Delsarte–Yudin bounds for 25 pure states on ℂP² with the softened repulsion 1/(r² + 0.5)

N = 25 pure states of a system with 3 levels act as classical particles. Unit vectors x and y have the distance r = √(1 − |⟨x,y⟩|²). The energy E sums 1/(r² + 0.5) over all 300 pairs, and E₀ is its minimum.

Bounds are rounded outwards (lower ones down, upper ones up). Gaps come from the printed bounds, and shares of the gap are rounded so that they add up.

With t = |⟨x,y⟩|², a pair has f(t) = 1/(1.5 − t). The zonal polynomials of ℂP² are P₁ = (3t − 1)/2, P₂ = (10t² − 8t + 1)/3, P₃ = (35t³ − 45t² + 15t − 1)/4, P₄ = (126t⁴ − 224t³ + 126t² − 24t + 1)/5, … By the addition theorem, each structure factor S_k = 1 + (2/25) Σ_pairs P_k(t) is a sum of squares. For h = Σ c_k P_k,
E = 312.5 c₀ − 12.5 h(1) + Σ_pairs (f − h) + 12.5 Σ_(k≥1) c_k S_k,
so E₀ ≥ 312.5 c₀ − 12.5 h(1) if h ≤ f and c₁, c₂, … ≥ 0.

Where should h touch f? The uniform moments are ⟨t^j⟩ = 1/3, 1/6, 1/10, 1/15, … If S₁ to S_m vanished, a particle's 24 partners would have Σ t^j = 25⟨t^j⟩ − 1 = 22/3, 19/6, 3/2, 2/3, … up to j = m. Rule m, the Gauss or Radau quadrature for these sums, puts w partners at each root t of a polynomial. As f's derivatives are nonnegative, its Hermite interpolant there is an h ≤ f. Each has c_k ≥ 0, and proves E₀ ≥ 12.5 Σ w f. The last column is the rule's own 1 + Σ w P_(m+1)(t), which no real configuration can make negative. All entries are calculated from the unrounded t and w.
m | polynomial | t (w) | f(t) | lower bound | S_(m+1)
1 | 36t − 11 | 11/36 (24) | 0.8372 | 251.16 | −3.1
2 | t(44t − 19) | 0 (7.02), 0.432 (16.98) | 0.6667, 0.9362 | 257.210 | −1.2
3 | 160t² − 92t + 7 | 0.090 (10.9), 0.485 (13.1) | 0.7093, 0.9850 | 257.9330 | 1.4
At m = 4, the rule has a root outside (0, 1). Rule 3 has S₅ = 2.3, S₆ = −0.29, S₇ = 1.0, S₈ = 1.5, S₉ = 0.99.

For an explicit h of degree 3, round the nodes to 0.1, 0.1, 0.5, 0.5 (doubled where h is tangent). Calculated unrounded and shown to 6 decimals, f's divided differences are
order 0: 0.714286, 0.714286, 1, 1
order 1: 0.510204, 0.714286, 1
order 2: 0.510204, 0.714286
order 3: 0.510204
h = 0.714286 + 0.510204(t − 0.1) + 0.510204(t − 0.1)² + 0.510204(t − 0.1)²(t − 0.5)
= 0.665816 + 0.464286t + 0.153061t² + 0.510204t³
= 0.897109 + 0.595238 P₁ + 0.242711 P₂ + 0.058309 P₃.
Here f − h = (t − 0.1)²(t − 0.5)² f⁽⁴⁾(ξ)/24 ≥ 0, h(1) = 1.793367 and E₀ ≥ 257.929.

Rule 3 violates S₆ ≥ 0. Linear programs go further, with h ≤ f proved in interval arithmetic.
degree | k > 3 held at S_k ≈ 0 | nearest shells t (w) with w ≥ 0.01, uncertified | lower bound | next S_k ≤ −0.002 (k ≤ 16) | seconds
6 | 6 | 0 (0.94), 0.104 (10.17), 0.487 (12.9) | 257.9415 | – | 0.09

The best of 1000 numerical descents has, numerically, 13 kinds of site, with t from 2×10⁻⁵ to 0.607. Its verified energy gives 257.9415 ≤ E₀ ≤ 258.0265. Random positions average 270.42, so the correlation energy (the amount that the upper bound saves) is 12.39. Relative to the correlation energy, the gap is 55% at degree 1, 6.6% at 2, 0.75% at 3 and 0.69% at 6.

Of the remaining gap of 0.0850, Σ (f − h) supplies 63.3% (all shares are uncertified, and from unrounded values). Here the trial's pairs are assigned to the relaxed optimum's nearest shell in t:
r | partners, relaxed | partners, trial | share of gap
0.716 | 12.9 | 13.2 | 52.0%
0.947 | 10.2 | 6.88 | 9.8%
1.000 | 0.94 | 3.92 | 1.5%
The S_k supply 36.7%. Forbidding P_k at degree 6 adds the last column to the relative gap. A 0 means zero within the solvers' tolerance.
k | c_k | relaxed S_k | trial S_k | share of gap | loss
1 | 0.593 | 0 | 1.2×10⁻⁵ | 0.1% | 387%
2 | 0.238 | 0 | 0.00058 | 2.0% | 48%
3 | 0.0547 | 0 | 0.011 | 8.6% | 5.6%
4 | 0 | 1.5 | 1.8 | 0% | 0
5 | 0 | 2.1 | 1.3 | 0% | 0
6 | 0.00243 | 0 | 0.72 | 26.0% | 0.069%

No slack term can exceed the gap, so a ground state has every r ≥ 0.33 (by interval bounds on the last f − h; the trial's least is 0.627) and S₁ ≤ 0.0850/(12.5c₁) ≤ 0.012.